Temple's inequality by Wick ordering in two dimensions

(a) A particle in two dimensions has H = −∇² + V with V = x⁴/5 + x²y²/4 + y⁴/4 + 4x² (ħ²/2m = 1). E₀ is its lowest energy. Enclose E₀ from the mean and variance of H in a Gaussian.
(b) As in (a), with V = x⁴/2 + x²y²/4 + y⁴/4 + 4x².
(c) As in (a), with V = x⁴ + x²y²/4 + y⁴/4 + 4x².

Bounds are rounded outwards (lower ones down, upper ones up), and energy variances are rounded up. Gaps and percentages come from the rounded numbers as printed.

(a) The ground state is unchanged by every reversal of coordinates that keeps V; let E₁ be the next such level. With V₀ = 4x² + y²,
  V − V₀ = (1/5)(x² + 5y²/8 − 5/4)² + (11/64)(y² − 2)² + x²/2 − 1
V₀'s first such excited state is the one that grows as y² times its Gaussian, at 2 + 1 + 2 + 2 = 7, so E₁ ≥ 7 − 1 = 6 = ρ. If E₁ ≥ ρ, then (H − E₀)(H − ρ) ≥ 0, so a state of mean energy η < ρ and variance σ² gives Temple's bounds η − σ²/(ρ − η) ≤ E₀ ≤ η.

If a Gaussian φ² gives x the variance α, the Wick powers :x²: = x² − α, :x³: = x³ − 3αx and :x⁴: = x⁴ − 6αx² + 3α² are orthogonal, with ⟨(:xⁿ:)²⟩ = n!αⁿ. Mixed powers are their products. In them, the constant term of Hφ/φ is η and the rest gives σ².

Take φ = e^(−x² − y²/2), with variances (1/4, 1/2). Then
  Hφ/φ = x⁴/5 + x²y²/4 + y⁴/4 − y² + 3
    = (1/5):x⁴: + (1/4):x²y²: + (1/4):y⁴: + (17/40):x²: − (3/16):y²: + 441/160
  σ² = (1/5)²(3/32) + (1/4)²(1/16) + (1/4)²(3/2) + (17/40)²(1/8) + (3/16)²(1/2) ≤ 0.142
with 66% of that from :y⁴:. So η = 441/160 and E₀ ≥ 441/160 − 0.142/(6 − 441/160) > 2.712.

So 2.712 ≤ E₀ ≤ 2.757, a gap of 1.6% of the zero-point energy. Numerically (uncertified) E₀ ≈ 2.7376. On the same scale the lower bound misses it by 0.94%, and the upper by 0.71%.

(b) With V₀ = 4x² + y²,
  V − V₀ = (1/2)(x² + y²/4)² + (7/32)(y² − 16/7)² − 8/7
V₀'s first such excited state is the one that grows as y² times its Gaussian, at 2 + 1 + 2 + 2 = 7, so E₁ ≥ 7 − 8/7 = 41/7 = ρ.

Take φ = e^(−x² − y²/2), with variances (1/4, 1/2). Then
  Hφ/φ = x⁴/2 + x²y²/4 + y⁴/4 − y² + 3
    = (1/2):x⁴: + (1/4):x²y²: + (1/4):y⁴: + (7/8):x²: − (3/16):y²: + 45/16
  σ² = (1/2)²(3/32) + (1/4)²(1/16) + (1/4)²(3/2) + (7/8)²(1/8) + (3/16)²(1/2) ≤ 0.235
with 41% of that from :x²:. So η = 45/16 and E₀ ≥ 45/16 − 0.235/(41/7 − 45/16) > 2.735.

Take φ = e^(−9x²/8 − y²/2), with variances (2/9, 1/2). Then
  Hφ/φ = x⁴/2 + x²y²/4 + y⁴/4 − 17x²/16 − y² + 13/4
    = (1/2):x⁴: + (1/4):x²y²: + (1/4):y⁴: − (13/48):x²: − (7/36):y²: + 1211/432
  σ² = (1/2)²(128/2187) + (1/4)²(4/81) + (1/4)²(3/2) + (13/48)²(8/81) + (7/36)²(1/2) ≤ 0.138
with 68% of that from :y⁴:. So η = 1211/432 and E₀ ≥ 1211/432 − 0.138/(41/7 − 1211/432) > 2.758.

So 2.758 ≤ E₀ ≤ 2.804, a gap of 1.7% of the zero-point energy. Numerically (uncertified) E₀ ≈ 2.7857. On the same scale the lower bounds 2.735 and 2.758 miss it by 1.8% and 0.99%, and the upper bounds 2.813 and 2.804 by 0.98% and 0.66%.

(c) With V₀ = 4x² + y²,
  V − V₀ = (x² + y²/8)² + (15/64)(y² − 32/15)² − 16/15
V₀'s first such excited state is the one that grows as y² times its Gaussian, at 2 + 1 + 2 + 2 = 7, so E₁ ≥ 7 − 16/15 > 59/10 = ρ.

Take φ = e^(−x² − y²/2), with variances (1/4, 1/2). Then
  Hφ/φ = x⁴ + x²y²/4 + y⁴/4 − y² + 3
    = :x⁴: + (1/4):x²y²: + (1/4):y⁴: + (13/8):x²: − (3/16):y²: + 93/32
  σ² = (3/32) + (1/4)²(1/16) + (1/4)²(3/2) + (13/8)²(1/8) + (3/16)²(1/2) ≤ 0.54
with 61% of that from :x²:. So η = 93/32 and E₀ ≥ 93/32 − 0.54/(59/10 − 93/32) > 2.725.

Take φ = e^(−7x²/6 − y²/2), with variances (3/14, 1/2). Then
  Hφ/φ = x⁴ + x²y²/4 + y⁴/4 − 13x²/9 − y² + 10/3
    = :x⁴: + (1/4):x²y²: + (1/4):y⁴: − (17/504):x²: − (11/56):y²: + 1691/588
  σ² = (243/4802) + (1/4)²(9/196) + (1/4)²(3/2) + (17/504)²(9/98) + (11/56)²(1/2) ≤ 0.167
with 56% of that from :y⁴:. So η = 1691/588 and E₀ ≥ 1691/588 − 0.167/(59/10 − 1691/588) > 2.820.

So 2.820 ≤ E₀ ≤ 2.876, a gap of 2.0% of the zero-point energy. Numerically (uncertified) E₀ ≈ 2.8574. On the same scale the lower bounds 2.725 and 2.820 miss it by 4.6% and 1.3%, and the upper bounds 2.907 and 2.876 by 1.7% and 0.65%.